Bose–Hubbard model on the pyrochlore lattice at filling 1

Each site of the infinite pyrochlore lattice (corner-sharing tetrahedra) holds any number of bosons, n = b†b. A site has 6 neighbours.
H = −Σ_⟨ij⟩ K_ij + Σ u_i, with K_ij = b_i†b_j + h.c. and u = 15n(n − 1).
Bound e, the lowest energy per site at mean density ⟨n⟩ = 1.

Bounds and percentage ranges are rounded outwards (lower ends down, upper ends up). Gaps and other percentages come from the printed numbers.

Anderson's bound writes H as a sum of overlapping cluster Hamiltonians h, each at least its lowest level. A chemical potential handles the density: replacing u by v = u − 2n shifts e by −2. Each h conserves N = Σ n, so small N can be diagonalized (levels at or near the minimum are rounded down, to certified floors). For the tail of large N, h is bounded by a sum of one-site floors, since ±K_ij ≤ n_i + n_j.
A bond has h = −K₁₂ + (1/6)(v₁ + v₂). On |1, 1⟩, |2, 0⟩ (symmetrized) it is [−2/3, −2; −2, 13/3]. For N = 0…2 the lowest levels are 0, −1.333, −1.3683. For whole n the floor is 2.5n² − (23/6)n ≥ 3n − 13/3 on each end, so h ≥ 3N − 26/3, which is at least 0.3333 from N = 3 on. So e ≥ 2 + 3 × (−1.3683) ≥ −2.105.

For the star of bonds around a site, let h be 0.69u − 8.53n at the centre, plus the mean of 0.31u − 1.47n − 3K over its 6 neighbours. For N = 0…10 the lowest levels are 0, −8.707, −9.337, −9.858, −10.272, −10.574, −10.747, −10.7495, −10.106, −9.232, −8.17, and none is below −6.927 from there to N = 13. For whole n the floor is 10.35n² − 21.88n ≥ 2n − 13.53 on the centre and 0.775n² − 1.52n ≥ 2n − 3.94 on each of 6 tips, so h ≥ 2N − 37.17, which is at least −9.17 from N = 14 on. The stars add up to H with u replaced by u − 10n, so e ≥ 10 − 10.7495 ≥ −0.750.

Trial states bound e from above. The best Gutzwiller product of one-site states that was found has probabilities P(0), P(1), … ≈ 0.041, 0.919, 0.040, <0.001, … with |⟨b⟩| = 0.47. From its unrounded amplitudes, on-site energy 1.2222 and hopping −1.323 give e ≤ −0.100. Products of clusters of 2 sites, holding 1/6 of the bonds, give −0.143. Those of 3 sites, holding 1/3 of the bonds, give −0.197. Those of 4 sites, holding 1/2 of the bonds, give −0.267. A pair gas starts from n = 1 everywhere, with energy 0. Exciting a bond to (|2, 0⟩ + |0, 2⟩)/√2 costs Δ = 30, with matrix element τ = 2. Let ψ be the square root of a distribution that excites disjoint bonds with weight y² each, y = 0.064. As ψ ≥ 0 and no off-diagonal element of H is positive, other hops can be dropped, and a bond that is excited with probability w adds at most w(Δ − 2τ/y). The monomer–dimer recursion gives w ≥ 0.003920. With 3 bonds per site that adds at most −0.382, so e ≤ −0.382.

In the table, a cluster's bonds first have equal weights within a class, each with its share of its ends. Then each u, n and bond gets its own weight. The chemical potential is optimized for every entry. Sectors up to the listed N are certified one by one, on symmetric states, which hold the lowest level by Perron–Frobenius. A double star is a bond and every bond that touches it. A star's rim is the bonds among its tips. A 4-clique is four mutually bonded sites. An asterisk means that the tail's floor is reached, so a higher N could do better. Gaps from the reweighted bounds to −0.382 are relative to T = 0.735, the size of the retained hopping energy in the pair gas.
clusters | sites | N ≤ | states in the largest sector | e ≥ (equal) | e ≥ (reweighted) | gap | seconds
bonds | 2 | 24 | 13 | −2.105 | −2.105 | 234% | 0.09
triangles | 3 | 6 | 7 | −1.453 | −1.453 | 146% | 0.04
4-cliques | 4 | 8 | 15 | −1.148 | −1.148 | 104% | 0.06
stars | 7 | 13 | 298 | −0.835 | −0.750 | 50% | 0.4
stars with their rims | 7 | 13 | 973 | −0.935 | −0.750 | 50% | 1
double stars | 10 | 17 | 74047 | −0.768* | −0.688* | 42% | 47

For the double stars, leaving the weights of n, of u or of the bonds unoptimized gives −0.754, −0.763 or −0.705. With all weights free, also making equivalent sites agree on every P(n) up to n = 4 gives −0.687. Thus −0.687 ≤ e ≤ −0.382, and the Gutzwiller bound is too high by 38% to 80% of T.

With the hopping scaled by s, using reweighted stars with their rims:
s | e ≥ | Gutzwiller e ≤ | its largest |⟨b⟩|
1/4 | −0.029 | 0.000 | 0
1/2 | −0.134 | 0.000 | 0
3/4 | −0.355 | 0.000 | 0
5/4 | −1.359 | −0.620 | 0.67
3/2 | −2.173 | −1.401 | 0.76
2 | −4.218 | −3.381 | 0.85
As e is concave in s, the true hopping energy at s = 1 is at least (−2.173 + 0.382)/0.5 = −3.582 and at most (−0.382 + 0.134)/0.5 = −0.496.